Free energy of the Ising antiferromagnet on the bilayer triangular lattice with two types of bond

The infinite bilayer triangular lattice has sites A and B in each cell (x,y). With a bare letter meaning cell 0, the bonds of type 1 are the translates of A–A(1,0), A–A(0,1), A–A(1,−1), B–B(1,0), B–B(0,1) and B–B(1,−1); those of type 2 are the translates of A–B. Each site has a spin + or −, and δᵢⱼ is 1 for equal spins and 0 otherwise. The Boltzmann weight has a factor (7/8)^δᵢⱼ for each bond of type 1 and (1/10)^δᵢⱼ for each bond of type 2. Up to a shift of the energy's zero, that is H = −ΣJσᵢσⱼ with βJ₁ = −0.067 and βJ₂ = −1.151. Z sums these weights on a box of N sites with free boundaries. Bound p = lim (ln Z)/N, which is −βf per site.

Bounds are rounded outwards (lower ones down, upper ones up). Gaps and percentages come from the printed numbers, unless stated otherwise.

Label sublattices by x − y mod 3, and give the states +, − independent probabilities (1/6, 5/6) on A₀ and A₁; (10/11, 1/11) on A₂; (5/6, 1/6) on B₀ and B₁; (1/11, 10/11) on B₂. By Gibbs–Bogoliubov, p is at least any state's entropy plus its mean log weight, here 0.40192 + (233/198) ln(7/8) + 0.12014 ln(1/10), so p ≥ −0.0319.

Order the sites by y, then x, then letter, and write the weight as a product of one factor W per site, which depends on that site and on a few earlier ones, its shield. Summing over the last site turns its W into a number R(shield), and so on backwards, so each site multiplies Z by between min R and max R. Moving a positive factor from some sites in one W to their translates in another leaves p unchanged, and can make R more even. Each site is numbered 0, and its shield 1, 2, … is the first k of its list, but always includes those before the semicolon, with which it interacts.
A: A(−1,0), A(1,−1), A(0,−1); B(−1,0), B(1,−1), B(0,−1), A(2,−1), B(2,−1), A(3,−1), A(−2,0), B(3,−1), B(−2,0)
B: A, B(−1,0), B(1,−1), B(0,−1); B(2,−1), A(−1,0), A(2,−1), A(1,−1), B(3,−1), B(−2,0), A(3,−1), A(−2,0)
Shield states are listed up to reversing all spins.

With nothing moved, only the sites that interact with site 0 matter.
A: W = (7/8)^(δ₀₁ + δ₀₂ + δ₀₃), so R(+++) = 343/512 + 1 = 855/512, R(++−) = R(+−+) = R(+−−) = 49/64 + 7/8 = 105/64.
B: W = (7/8)^(δ₀₂ + δ₀₃ + δ₀₄) · (1/10)^δ₀₁, so R(++++) = 0.067 + 1 = 1.067, R(+++−) = R(++−+) = R(+−++) = 0.0766 + 0.8750 = 0.9516, R(++−−) = R(+−+−) = R(+−−+) = 0.0875 + 0.7656 = 0.8531, R(+−−−) = 0.1000 + 0.6699 = 0.7699.
Hence, rounding outwards, 105/64 × 0.7699 ≤ e^(2p) ≤ 855/512 × 1.067, and 0.116 ≤ p ≤ 0.289.

At k = 3, move factors from 2,4 of B to 0,3 of B.
A: W = (7/8)^(δ₀₁ + δ₀₂ + δ₀₃), so R(+++) = 343/512 + 1 = 855/512, R(++−) = R(+−+) = R(+−−) = 49/64 + 7/8 = 105/64.
B: W = (7/8)^(δ₀₂ + δ₀₄ + δ₂₄) · (1/10)^δ₀₁, so R(++++) = R(++−+) = 0.0670 + 0.8750 = 0.9420, R(+−+−) = R(+−−−) = 0.0875 + 0.6699 = 0.7574, and otherwise R = 0.9625.
Hence, rounding outwards, 105/64 × 0.7574 ≤ e^(2p) ≤ 855/512 × 0.9625, and 0.108 ≤ p ≤ 0.238.

At k = 5, move factors from 1,3 of A to 0,2 of A; 2,3 of A to 0,1 of A; 1,4 of A to 1,0 of B; 1,2 of B to 0,4 of A and 1,3 of B to 0,5 of A.
A: W = (7/8)^(δ₀₁ + δ₀₂ + δ₀₃) · (58/57)^(δ₀₂ − δ₁₃) · (63/62)^(δ₀₁ − δ₂₃) · (66/65)^δ₁₄ · (10/9)^(δ₀₄ + δ₀₅), so R(+++++) = 1.822, R(++++−) = 1.847, R(+++−+) = 0.744 + 1.075 = 1.819, R(+++−−) = 1.864, R(++−++) = 0.9923 + 0.8885 ≈ 1.881, R(++−+−) = 1.880, R(++−−+) = 1.852, R(++−−−) = 1.872, R(+−+++) = 1.847, R(+−++−) = 1.850, R(+−+−+) = 1.822, R(+−+−−) = 1.845, R(+−−++) = 1.875, R(+−−+−) = 1.852, R(+−−−+) = 1.824, R(+−−−−) = 1.822.
B: W = (7/8)^(δ₀₂ + δ₀₃ + δ₀₄) · (1/10)^δ₀₁ · (65/66)^δ₀₁ · (9/10)^(δ₁₂ + δ₁₃), so R(+++++) = R(++++−) = 0.0534 + 0.8100 = 0.8634, R(+++−+) = R(+++−−) = 0.06108 + 0.70875 ≈ 0.7698, R(++−−+) = R(++−−−) = R(+−+−+) = R(+−+−−) = 0.07756 + 0.68906 ≈ 0.7666, R(+−−++) = R(+−−+−) = 0.0862 + 0.7656 = 0.8518, R(+−−−+) = R(+−−−−) = 0.0985 + 0.6699 = 0.7684, and otherwise R = 0.8554.
Hence, rounding outwards, 1.818 × 0.7666 ≤ e^(2p) ≤ 1.881 × 0.8635, and 0.165 ≤ p ≤ 0.243.

At k = 6, move factors from 1,3 of A to 0,2 of A; 1,6 of A to 0,5 of A; 2,3 of A to 0,1 of A; 1,2 of B to 0,4 of A; 1,3 of B to 0,5 of A and 1,4 of B to 0,6 of A.
A: W = (7/8)^(δ₀₁ + δ₀₂ + δ₀₃) · (94/93)^(δ₀₂ − δ₁₃) · (45/46)^(δ₀₅ − δ₁₆) · (49/48)^(δ₀₁ − δ₂₃) · (29/26)^(δ₀₄ + δ₀₅ + δ₀₆). The 32 sums run from R(+++++−) = 0.815 + 1.081 = 1.896 to R(++−+++) = 1.0962 + 0.8944 ≈ 1.991.
B: W = (7/8)^(δ₀₂ + δ₀₃ + δ₀₄) · (1/10)^δ₀₁ · (26/29)^(δ₁₂ + δ₁₃ + δ₁₄), so R(++++++) = R(+++++−) = R(++++−+) = R(++++−−) = 0.04828 + 0.72065 ≈ 0.7689, R(+−−−++) = R(+−−−+−) = R(+−−−−+) = R(+−−−−−) = 0.1000 + 0.6699 = 0.7699, and otherwise R = 0.7649.
Hence, rounding outwards, 1.896 × 0.7648 ≤ e^(2p) ≤ 1.991 × 0.7700, and 0.185 ≤ p ≤ 0.214.

Next, arbitrary moved factors are optimized for each side separately, the lower one by a local search. The upper bound is then the Markov entropy decomposition, which replaces the entropy per site by that of a site given its shield. Gaps are relative to Δ = p + 0.0828, the gain over uniformly random states, which is 0.286 at the midpoint of the best bounds.
k | shield states | p ≥ | p ≤ | gap/Δ | time
3 | 12 | 0.123 | 0.232 | 38% | 0.08 s
4 | 16 | 0.170 | 0.228 | 20% | 0.09 s
5 | 32 | 0.170 | 0.228 | 20% | 0.1 s
6 | 64 | 0.197 | 0.210 | 4.5% | 0.1 s
8 | 256 | 0.2028 | 0.2043 | 0.52% | 0.1 s
10 | 1,024 | 0.20337 | 0.20379 | 0.15% | 0.6 s
12 | 4,096 | 0.20351 | 0.20365 | 0.049% | 19 s

Adding B(0,−1) for A and A(−1,0) for B at k = 6 divides the gap by 4.5, while adding B(1,−1) for A and B(2,−1) for B at k = 5 doesn't change it to the digits shown. The Bethe approximation, 0.2006, lies 1.0% of Δ below the best lower bound. At k = 8, the upper bound is 0.289 with nothing moved, no better with one-site factors, 0.2044 with pairs, no better with triples and 0.2043 with four-site factors, as with all factors. Leaving one site that doesn't interact with site 0 out of a k = 8 shield raises the unrounded upper bound by these shares of Δ: for A, B(−1,0) 1.6%, B(1,−1) 1.6%, B(0,−1) 7.3%, A(2,−1) 0.18%, B(2,−1) 0.17%; for B, B(2,−1) 0.11%, A(−1,0) 0.080%, A(2,−1) 0.084%, A(1,−1) 0.091%.

The local distribution that attains the k = 12 upper bound has, uncertified, ⟨δᵢⱼ⟩ = 0.454 on type 1 and ⟨δᵢⱼ⟩ = 0.088 on type 2, against 0.392 and 0.240 in the product state. With the weight (1/10)^(δᵢⱼ) changed to w^(δᵢⱼ), w = 2/21 gives p ≤ 0.20155 and w = 21/200 gives p ≤ 0.20585. As p is convex in ln w, with slope (1/2)⟨δᵢⱼ⟩ on type 2, chords to p ≥ 0.20351 prove 0.080 ≤ ⟨δᵢⱼ⟩ ≤ 0.096, averaged over bonds of type 2.